Moment hierarchy for the transverse-field Ising ferromagnet on a six-coordinated tetragonal net, J = (−1, −1), h = 2.5

Spins 1/2 with Pauli matrices X, Y, Z sit on an infinite six-coordinated tetragonal net. Its 3D cell has four sites (A1 to A4), and A2(0,0,1) is A2 shifted by (0,0,1) cells. Each cell's twelve bonds form two symmetry classes:
class 1, J₁ = −1: A1–A2, A1–A2(0,0,1), A1–A4, A1–A4(1,1,0), A2–A3, A2–A3(0,1,0), A3–A4, A3–A4(1,0,−1) (making a connected net)
class 2, J₂ = −1: A1–A3(0,1,0), A1–A3(1,1,0), A2–A4(0,0,−1), A2–A4(1,0,−1) (making chains)
H = Σ J ZᵢZⱼ − h Σ Xᵢ counts each bond once, with h = 2.5. Bound the ground-state energy per site, e.

Bounds and proved ranges are rounded outwards (lower ends down, upper ends up). Gaps and percentages come from the printed numbers.

Let z₁, z₂ be the means of ⟨ZZ⟩ over each class and x that of ⟨X⟩ over the sites. Then e = −2z₁ − z₂ − 2.5 x. Squares give a first bound. Products are symmetrized, so that anticommuting strings cancel, and a string outside H is bounded by ±1.
Call A1 site 0 and A2, A4, A2(0,0,1), A4(1,1,0), A3(0,1,0), A3(1,1,0) sites 1 to 6, with T₁ = Z₀Z₁+Z₀Z₂+Z₀Z₃+Z₀Z₄, T₂ = Z₀Z₅+Z₀Z₆ and T₃ = X₀. For V = −1.61 + 0.21 T₁ + 0.21 T₂ + T₃,
  0 ≤ V² = 2.5921 − 0.6762 T₁ − 0.6762 T₂ − 3.22 T₃ + 0.0441 T₁² + 0.0882 T₁T₂ + 0.42 T₁T₃ + 0.0441 T₂² + 0.42 T₂T₃ + T₃².
On average T₁ = 4z₁, T₂ = 2z₂, T₃ = x, T₁² ≤ 14 + 2z₂, T₁T₂ ≤ 6 + 2z₁, T₁T₃ = 0, T₂² ≤ 4, T₂T₃ = 0 and T₃² = 1, so −2.5284 z₁ − 1.2642 z₂ − 3.22 x ≥ −4.9151.
Multiplying by 0.7764 gives e ≥ −3.81609 + R, with the remainder R = −0.03696 z₁ − 0.01848 z₂ + 0.000008 x (rounded away from zero). Since z₁ ≤ 1, z₂ ≤ 1 and x ≥ −1, R ≥ −0.05545. So e ≥ −3.8716.

Any state bounds e from above. These repeat a unit along the given cell vectors, perhaps with commuting or disjoint gates on top, so that interval arithmetic can evaluate them on the infinite lattice.
optimized unit | repeated by | e ≤
four unentangled spins | (1,0,0) (0,1,0) (0,0,1) | −3.5208
four spins with 12 commuting gates exp(−iθSᶻSᶻ), one a bond, in local axes | (1,0,0) (0,1,0) (0,0,1) | −3.5254
one 16-site cluster | (1,1,1) (1,1,−1) (1,−1,−1) | −3.5235
one 16-site cluster joined by four 4-site gates | (1,1,1) (1,−1,−1) (0,1,−1) | −3.5251

The matrix ⟨P†Q⟩ over any list of operators is positive semidefinite in every state. A ground state averaged over symmetries keeps its energy, so entries can be equated under translations and 8 point operations, and many vanish or coincide by spin symmetries and time reversal. Optimizing over the remaining entries, or moments, is a semidefinite program, whose dual certificate is verified in interval arithmetic. The list is centred on A1, with 1 included, and reach is the sum of an operator's sites' distances from the centre, in bonds. For example, with A1, A2, A3(0,1,0), A4 as sites 0 to 3, the matrix's real part includes
P \ Q | Z₀ | Z₁ | Z₂ | Z₃ | iY₀
Z₀ | 1 | z₁ | z₂ | z₁ | x
Z₁ | z₁ | 1 | z₁ | ⟨Z₁Z₃⟩ | 0
Z₂ | z₂ | z₁ | 1 | ⟨Z₂Z₃⟩ | 0
Z₃ | z₁ | ⟨Z₁Z₃⟩ | ⟨Z₂Z₃⟩ | 1 | 0
iY₀ | x | 0 | 0 | 0 | 1

rung | operators added (how many) | moments | e ≥ | relative gap to −3.5254 | uncertified z₁, z₂, x | seconds
1 | X, Y, Z to reach 1 (21); H's own bond strings to reach 1 (6) | 42 | −3.6042 | 2.2% | 0.80, 0.80, 0.48 | <0.1
2 | X, Y, Z to reach 2 (87); H's own bond strings to reach 4 (52) | 554 | −3.5581 | 0.93% | 0.81, 0.81, 0.45 | 0.2
3 | other Pauli strings on bonds to reach 2 (72) | 1322 | −3.5337 | 0.24% | 0.82, 0.82, 0.43 | 0.9
4 | X, Y, Z to reach 4 (513) | 4252 | −3.5297 | 0.12% | 0.82, 0.82, 0.43 | 19

Starting from rung 3's −3.5337, each group of operators is either dropped or extended by one shell, and the extensions' gains were used to choose rung 4:
operators | e ≥ if dropped | next reach (how many) | moments | e ≥ if extended
X, Y, Z | −3.5462 | 3 (237) | 2416 | −3.5306
H's own bond strings | −3.5339 | 5 (122) | 2130 | −3.5337
other Pauli strings on bonds | −3.5581 | not run | – | –
Dropping other Pauli strings on bonds costs most, 0.0244 or 294% of that rung's gap. Of the extensions that were run, that of X, Y, Z gains most, 0.0031 or 37% of that rung's gap.

Rung 4 raises the −3.8716 worked out above to −3.5297, with a separate certificate that isn't printed. So −3.5297 ≤ e ≤ −3.5254, which is 0.0046 to 0.0089 below the unentangled state's −3.5208. Quantum Monte Carlo on 1152 sites at temperature 1/10 gives an uncertified −3.5266 ± 0.0007. Minimizing and maximizing a mean under rung 3 and e ≤ −3.5254 bounds it too.
symmetry-averaged mean | rung 4, uncertified | best trial state | proved range
z₁ | 0.819 | 0.822 | 0.766 to 0.860
z₂ | 0.819 | 0.822 | 0.765 to 0.860
x | 0.429 | 0.424 | 0.379 to 0.491
ZZ on A1–A3 (2 steps) | 0.815 | not run | 0.757 to 0.859
ZZ on A1–A2(1,0,0) (2 steps) | 0.813 | not run | 0.756 to 0.858
ZZ on A1–A1(0,1,0) (3 steps) | 0.812 | not run | 0.752 to 0.860
ZZ on A1–A3(1,0,0) (3 steps) | 0.812 | not run | not run
ZZ on A1–A4(0,−1,0) (4 steps) | 0.811 | not run | not run

At other values of h, rung 3 and a state with commuting gates, its repeating unit and angles chosen afresh for each row, give these bounds, beside the rung's uncertified means:
h | e ≥ | e ≤ | relative gap | z₁ | z₂ | x | ZZ on A1–A3
1 | −3.0838 | −3.0834 | 0.013% | 0.97 | 0.97 | 0.17 | 0.97
1.5 | −3.1896 | −3.1880 | 0.050% | 0.94 | 0.94 | 0.26 | 0.94
2 | −3.3392 | −3.3352 | 0.12% | 0.88 | 0.88 | 0.34 | 0.88
3 | −3.7743 | −3.7596 | 0.39% | 0.73 | 0.73 | 0.53 | 0.72
3.5 | −4.0619 | −4.0390 | 0.57% | 0.63 | 0.63 | 0.62 | 0.61
4.5 | −4.7807 | −4.7398 | 0.86% | 0.37 | 0.37 | 0.81 | 0.33